Local-energy lower bounds in the S sector of charges −1, −1, +4 with masses 6, 1, 1

Particles 1, 2 and 3 have charges −1, −1, +4 and masses 6, 1, 1, and move in continuous space. With ħ = 1,
H = p₁²/12 + p₂²/2 + p₃²/2 − 4/r₁ − 4/r₂ + 1/r₁₂,
where r₁ and r₂ are measured from particle 3 and p₃ = −p₁ − p₂.
The S sector has L = 0 and even parity. Its continuum starts at E∞ = −48/7, the 1s energy of the pair (1, 3), whose reduced mass is 6/7. Bound the bottom E₁ of its spectrum from below without knowing any higher level, with gaps relative to the binding energy B = E∞ − E₁.

Bounds and the final range are rounded outwards (lower ends down, upper ends up). Gaps come from the printed numbers.

Barta's inequality. Take φ = exp(−S), which needn't be normalizable. Writing ψ = φf gives ⟨H⟩ = ∫ |φ|² Σᵢ|∇ᵢf|²/(2mᵢ) + ⟨Hφ/φ⟩, so E₁ is at least the infimum of the local energy Hφ/φ = V + Σᵢ(ΔᵢS − |∇ᵢS|²)/(2mᵢ). The poles of the potential V cancel if S's slope in each distance is exactly that pair's reduced mass times its attraction, here (6/7) × 4, 0.5 × 4 and −(6/7) × 1. That gives S₀ = (24/7)r₁ + 2r₂ − (6/7)r₁₂ and, with θᵢ the angle at particle i,
Hφ/φ = −79/7 + (24/49) cos θ₁ + (12/7) cos θ₂ − (48/7) cos θ₃.
This is least on a straight line, since a stationary triangle would need all three cosines' coefficients to share a strict sign. With particle 1, 2 or 3 in the middle it is −829/49, −949/49 or −109/49, so E₁ ≥ −949/49. Dropping the repulsion and p₃² gives −56, which is worse. From above, 140 Hylleraas terms give E₁ ≤ −10.0590, which sets the scale B ≈ 3.202.

Cubic corrections. Take S = S₀ + P/(ℓ² + r₁² + r₂²) with ℓ = 1, where the cubic P leaves those slopes unchanged wherever two particles meet. Hφ/φ is concave in P, so the best P solves a convex problem. Its terms were dropped one at a time, always the one least missed on a sample of triangles. The table admits them in the reverse order, and gives the best bound so far:
term added | E₁ ≥ | gap/B
r₁₂² | −949/49 | 2.9
r₁³ | −18.54 | 2.6
r₂³ | −15.61 | 1.7
r₂(r₁² − r₁₂²) | −14.92 | 1.5
[r₁r₂(r₁ + r₂ − r₁₂) + r₁₂(r₁² + r₂²)/2] | −14.75 | 1.5
r₁(r₂² − r₁₂²) | −14.67 | 1.4
r₁₂³ | −13.14 | 0.96
r₁² | −12.82 | 0.86
r₁₂(r₁² − r₂²) | −12.81 | 0.86
r₂² | −12.69 | 0.82
With all the terms, ℓ = 0.3 gives −13.97, ℓ = 0.6 gives −13.06 and ℓ = 3 gives −14.52.

Certificates. Clearing denominators turns Hφ/φ − E into a polynomial of degree 11, and its Bernstein coefficients are checked to be nonnegative on boxes of size and shape that cover all triangles, however large. With P's coefficients rounded, which can cost a little,
P = 1.8r₁₂² − 1.5r₁³ − 0.96r₂³ proves E₁ ≥ −15.78;
P = 2.02r₁₂² − 2.11r₁³ − 1.84r₂³ − 1.26r₁₂³ − 1.46r₁(r₂² − r₁₂²) − 1.49r₂(r₁² − r₁₂²) + 2.4[r₁r₂(r₁ + r₂ − r₁₂) + r₁₂(r₁² + r₂²)/2] proves E₁ ≥ −13.15;
P = 0.63r₁² + 1.98r₁₂² − 2.1r₁³ − 1.41r₂³ − 1.14r₁₂³ − 1.33r₁(r₂² − r₁₂²) − 1.58r₂(r₁² − r₁₂²) + 1.96[r₁r₂(r₁ + r₂ − r₁₂) + r₁₂(r₁² + r₂²)/2] proves E₁ ≥ −12.87. On a few triangles, the local energy of S₀ compares as follows with that for the last P, whose three parts use the unrounded slopes:
r₁, r₂, r₁₂ | Hφ/φ for S₀ | S's three slopes | V | terms linear in S | quadratic term | Hφ/φ
0.3, 0.6, 0.9 | −2.2 | 3.43, 1.39, 1.42 | −18.9 | 17.1 | −8.0 | −9.8
0.3, 1.5, 1.2 | −16.9 | 3.50, 0.244, 1.50 | −15.17 | 15.25 | −8.88 | −8.80
0.3, 1.5, 1.8 | −2.2 | 3.55, 0.249, 1.37 | −15.44 | 14.07 | −8.75 | −10.12
0.6, 0.3, 0.3 | −19.4 | 2.67, 1.94, 0.337 | −16.7 | 19.6 | −12.6 | −9.7
0.6, 3, 3 | −10.2 | 3.54, 0.211, 1.07 | −7.7 | 7.2 | −8.4 | −8.9
0.9, 1.2, 1.5 | −9.6 | 2.46, 0.771, 1.49 | −7.1 | 3.3 | −6.7 | −10.5
1.2, 1.5, 0.3 | −16.9 | 2.88, 1.24, −0.143 | −2.667 | 4.425 | −9.872 | −8.114
1.5, 0.6, 1.2 | −15.8 | 1.18, 2.09, 1.27 | −8.5 | 9.0 | −7.1 | −6.6

What holds the cubic bound down at ℓ = 1. The dual optimum (uncertified) is a distribution over the triangles where Hφ/φ is least. Each row merges nearby triangles and shows the heaviest:
weight | r₁, r₂, r₁₂
44% | 0.513, 0.676, 0.940
20% | 0.280, 0.280, ≈ 0 (flat)
16% | 0.094, 0.551, 0.457 (flat)
12% | infinitely large, as 1.00 : 1.00 : ≈ 0 (flat)
4% | 0.467, ≈ 0, 0.467 (flat)
3% | infinitely large, as 1.00 : ≈ 0 : 1.00 (flat)
1% | all others

Higher degrees. Take S = S₀ + P/(ℓ² + r₁² + r₂²)ⁿ, with P of degree 2n + 1 and ℓ from a coarse scan:
n | coefficients | ℓ | E₁ ≥ | gap/B | seconds
1 | 10 | 1 | −12.69 | 0.82 | 0.7
2 | 40 | 0.8 | −10.425 | 0.11 | 4
3 | 98 | 0.6 | −10.1196 | 0.019 | 20
So −10.1196 ≤ E₁ ≤ −10.0590. The binding energy lies between 3.2018 and 3.2625.